Certifying the spin gap of a 12-site piece of the triangular lattice in the Hubbard model

The sites, with one orbital each, lie on a triangular grid:

     1
   2   3
 4   5   6   7   8
           9      10
            11  12

The 17 nearest-neighbour bonds are 1–2–3, 4–5–6–7–8, 11–12, 1–3, 2–4, 2–5, 3–5, 3–6, 6–9, 7–9, 8–10, 9–11 and 10–12. The Hamiltonian is H = −t Σ hᵢⱼ + U Σ nᵢ↑nᵢ↓, where hᵢⱼ = Σσ (c†ᵢσ cⱼσ + h.c.) hops along a bond. Here t = 1 and U = 2, so energies are in units of t.

For 13 electrons in this finite lattice model, E(S) is the lowest energy with total spin S. Which spin lies lowest, and by how much?

Bounds are rounded outwards (lower ones down, upper ones up). Gaps and percentages come from the rounded numbers.

The one-electron levels are −3.360, −2.283, −1.414, −1, −0.618, −0.155, 0.870, 1, 1.414, 1.618, 1.928 and 2, so 13 free electrons leave an open shell, with one in the orbital at 0.870. Site by site, the frontier orbital is (0.23, 0.05, −0.25, 0.23, −0.25, 0.19, 0.17, −0.51, 0.17, 0.27, −0.51, 0.27) at 0.870. The table has the first four of the six possible spins.

S | multiplets | free electrons | E(S) ≤ (Lanczos vector)
1/2 | 339,768 | −16.79 | −10.423
3/2 | 283,140 | −15.64 | −9.436
5/2 | 94,380 | −13.60 | −8.019
7/2 | 13,728 | −10.99 | −6.471

The trial states suggest Δ = E(3/2) − E(1/2) ≈ 0.987, but a positive lower bound on Δ needs a lower bound on E(3/2) above −10.423. We minimize ⟨H⟩ over moments for which ⟨A†B⟩ is a positive semidefinite matrix, and verify the dual solution in interval arithmetic. The sector enters as ⟨A†Z⟩ = 0 for Z = Σnᵢ − 13 and the total Sᶻ − S and S⁺, which annihilate a multiplet's top state. Moments are averaged over the four permutations of the sites that preserve H. Rung 0 draws A and B from 1, cᵢσ, nᵢ, nᵢ↑nᵢ↓, cᵢ↑cᵢ↓ and the spins Sᵢ, and each later rung adds a family, all together with adjoints, spin-rotated images and i ↔ j.

rung | added | moments | seconds | E(1/2) ≥ | E(3/2) ≥ | Δ ≥ | Δ ≤
0 | – | 396 and 396 | 0.3 | −14.746 | −13.439 | −3.016 | 5.310
1 | nᵢ↓cᵢ↑ on the 12 sites | 566 and 566 | 0.4 | −11.195 | −10.319 | 0.104 | 1.759
2 | Sᶻᵢcⱼ↑ + S⁻ᵢcⱼ↓ on the 17 bonds | 1477 and 1477 | 4.7 | −10.744 | −9.845 | 0.578 | 1.308
3 | Sᶻᵢcₖ↑ + S⁻ᵢcₖ↓ on the 18 pairs i, k two bonds apart | 3152 and 3152 | 25 | −10.639 | −9.731 | 0.692 | 1.203
4 | c†ᵢσ cⱼσ′ and cᵢσ cⱼσ′ on the 17 bonds | 4246 and 4246 | 58 | −10.634 | −9.704 | 0.719 | 1.198

Rung 1 is the first to prove Δ > 0, and the last bracket is 49% as wide as the expected gap. For the other spins, rung 1 without the condition on S⁺ gives E(S) ≥ −8.860 for all S ≥ 5/2. So the ground state is a doublet, and these bounds put every other spin at least 0.719 higher. The differences of each rung's two lower bounds, 0.876, 0.899, 0.908 and 0.930 from rung 1 on, are only estimates. At rung 2, a rotation-invariant mixture with only ⟨S²⟩ ≥ 15/4 has 735 moments and gives E(3/2) ≥ −10.791, a loss of 0.946. Keeping Sᶻ = 3/2 but dropping the condition on S⁺ gives −9.845, with no loss at these digits.

Some uncertified moments at rung 4, beside the symmetry-averaged trial states', are:

moment | S = 1/2, optimum | S = 1/2, trial | S = 3/2, optimum | S = 3/2, trial
⟨Sᶻ₁⟩ | 0.019 | 0.016 | 0.106 | 0.055
⟨Sᶻ₂⟩ | 0.001 | −0.003 | 0.108 | 0.066
⟨Sᶻ₃⟩ | 0.022 | 0.032 | 0.088 | 0.090
⟨Sᶻ₆⟩ | 0.020 | 0.025 | 0.094 | 0.088
⟨Sᶻ₇⟩ | 0.046 | −0.008 | 0.167 | 0.204
⟨Sᶻ₈⟩ | 0.090 | 0.172 | 0.121 | 0.124
⟨Sᶻ₁₀⟩ | 0.062 | 0.027 | 0.167 | 0.199
⟨h₁₂⟩ | 1.175 | 1.213 | 0.893 | 1.034
⟨h₁₃⟩ | 1.005 | 0.985 | 1.035 | 1.124
⟨h₂₃⟩ | 0.479 | 0.451 | 0.649 | 0.657
⟨h₃₅⟩ | 0.742 | 0.785 | 0.623 | 0.635
⟨h₃₆⟩ | 0.957 | 0.953 | 0.739 | 0.700
⟨h₆₇⟩ | 0.720 | 0.720 | 0.884 | 0.944
⟨h₇₈⟩ | 1.123 | 1.091 | 1.020 | 0.994
⟨h₇₉⟩ | 0.934 | 1.138 | 0.552 | 0.416
electrons per orbital at −0.155 | 1.891 | 1.924 | 1.166 | 1.034
electrons per orbital at 0.870 | 0.692 | 0.999 | 0.877 | 0.990
electrons per orbital at 1.000 | 0.399 | 0.068 | 0.821 | 0.991
electrons per orbital at 1.414 | 0.082 | 0.066 | 0.251 | 0.058
electrons per orbital at 1.618 | 0.068 | 0.054 | 0.112 | 0.048

For other values of U the first rungs give these lower bounds on Δ.

U | E(1/2) ≤ | E(3/2) ≤ | difference | rung 1 | rung 2
−8 | −54.908 | −49.358 | 5.550 | 3.201 | 3.656
−2 | −24.612 | −22.971 | 1.641 | 0.995 | 1.119
1 | −13.428 | −12.381 | 1.047 | 0.768 | 0.921
4 | −5.434 | −4.695 | 0.739 | −1.144 | −0.156
8 | 1.453 | 1.701 | 0.248 | −2.198 | −0.809
16 | 11.179 | 11.261 | 0.082 | −2.553 | −0.952